Sturmian bounds for He₂H⁴⁺ as a bent triatomic

Nuclei 1–3, of charges 2, 2, 1, are fixed in the xy plane with R₁₂ = 3, R₂₃ = 3 and an angle of 150° at 2, which the x axis bisects. An electron in ℝ³, at distances r₁, r₂, r₃ from them, has H = −½Δ − 2/r₁ − 2/r₂ − 1/r₃ in atomic units. We enclose its ground energy E.

Bounds are rounded outwards (lower ones down, upper ones up), and the ratios Mv/v up for E's lower bound and down for its upper one. Gaps and percentages of −E come from the printed bounds.

The point group is Cs, and no two sites are equivalent. The table gives the distances Rᵢⱼ, the potential of the other charges Zⱼ, and ⟨H⟩ (rounded up) in each nucleus's own 1s orbital. Distances, overlaps and matrices are shown rounded, but used unrounded.
site | to 1 | to 2 | to 3 | Σ Zⱼ/Rᵢⱼ | 1s energy
1 | 0 | 3 | 5.80 | 0.839 | −2.83
2 | 3 | 0 | 3 | 1.00 | −2.99
3 | 5.80 | 3 | 0 | 1.01 | −1.50
Site 2 gives E ≤ −2.99, and merging all 5 units of charge gives E ≥ −12.5.

In the inner product of −½Δ + k²/2, k/rᵢ = Σₙ Pᵢₙ/n, where Pᵢₙ projects on the n² Sturmians of shell n about site i (hydrogen orbitals, all with exponent k). So H ≥ −k²/2 exactly when K = Σ ZᵢPᵢₙ/n is at most k (Birman–Schwinger). Past shell N, replacing 1/n by 1/(N+1) raises K and gives a lower bound on E, while replacing it by 0 gives an upper bound. As Σₙ Pᵢₙ = 1, either leaves a finite matrix.

For N = 1, K ≤ 2.5 + ½Σ ZᵢPᵢ₁, and that sum's nonzero eigenvalues are those of Mᵢⱼ = S(Rᵢⱼ)Zⱼ, with the overlap S(R) = (1+kR)e^(−kR). For a positive v, the top one lies between the least and greatest (Mv)ᵢ/vᵢ (Collatz–Wielandt). At k = 3.55, S(3) = 0.00028 and the rest are under 0.0005. With v = 1 the greatest ratio is 2.001. So K ≤ 2.5 + 2.001/2 ≤ 3.55, and E ≥ −6.30125.
For the upper bound, K ≥ Σ ZᵢPᵢ₁. At k = 2, S(3) = 0.017 and the rest are under 0.0005. Here are M and a v:
M | 1 | 2 | 3 | v | Mv/v
1 | 2 | 0.035 | <0.001 | 1 | 2.034
2 | 0.035 | 2 | 0.017 | 1 | 2.034
3 | <0.001 | 0.035 | 1 | 0 | –
So K reaches 2.034 ≥ 2, and E ≤ −2.

More shells, with k tuned, give these bounds in interval arithmetic. Only functions invariant under Cs are needed, as the ground state is positive.
N | functions | tail 5/(N+1) | lower | upper | gap/(−E) | time
1 | 3 | 5/2 | −6.13 | −2.06 | 136% | 20 ms
2 | 12 | 5/3 | −4.51 | −2.10 | 81% | 10 ms
3 | 30 | 5/4 | −3.80 | −2.27 | 51% | 20 ms
4 | 60 | 1 | −3.43 | −2.48 | 32% | 30 ms
6 | 168 | 5/7 | −3.17 | −2.81 | 12% | 40 ms
8 | 360 | 5/9 | −3.09 | −2.91 | 6.0% | 90 ms
12 | 1092 | 5/13 | −3.038 | −2.974 | 2.1% | 1.1 s
14 | 1680 | 1/3 | −3.029 | −2.986 | 1.4% | 2.7 s
From N = 8 to 14 the gap falls like N^−2.6. At N = 14 the printed upper bound still doesn't beat site 2's single orbital, −2.99. An uncertified Ritz calculation in 183 Gaussians gives −3.012.

A cut only misprices the weight beyond it. Here, uncertified, are the N = 14 trial state's weights ⟨Pᵢₙ⟩ in percent, the Gaussians' ⟨1/rᵢ⟩ = −∂E/∂Zᵢ, and the same derivative of the N = 2 lower bound.
site | n=1 | 2 | 3 | 4 | 5 | 6 | 7 | n>7 | ⟨1/rᵢ⟩ | at N=2
1 | 4.4 | 1.4 | 4.4 | 14.2 | 22.6 | 15.6 | 8.4 | 29.0 | 0.421 | 1.99
2 | 90.2 | 5.3 | 0.6 | 0.8 | 1.0 | 0.6 | 0.3 | 1.2 | 1.89 | 2.00
3 | <0.1 | 0.4 | 3.1 | 12.9 | 23.8 | 18.6 | 9.2 | 32.0 | 0.322 | 0.996
So ⟨−½Δ⟩ ≈ −3.012 + 2×0.421 + 2×1.89 + 0.322 ≈ 1.9. Cutting only some sites from 8 shells to 2 drops the lower bound from −3.084 to −3.945 for {1} (29% of −E), −3.860 for {2} (26%) and −3.492 for {3} (14%).

Multiplying every length by t, at N = 8, with the nuclear repulsion U ≥ 2.345/t:
t | E | gap/(−E) | E + U at least
0.25 | [−6.012, −5.991] | 0.35% | 3.36
0.5 | [−4.183, −4.131] | 1.3% | 0.507
0.75 | [−3.44, −3.32] | 3.6% | −0.314
1 | [−3.09, −2.91] | 6.2% | −0.745
1.25 | [−2.92, −2.65] | 10% | −1.05
1.5 | [−2.82, −2.47] | 14% | −1.26
2 | [−2.74, −2.21] | 24% | −1.57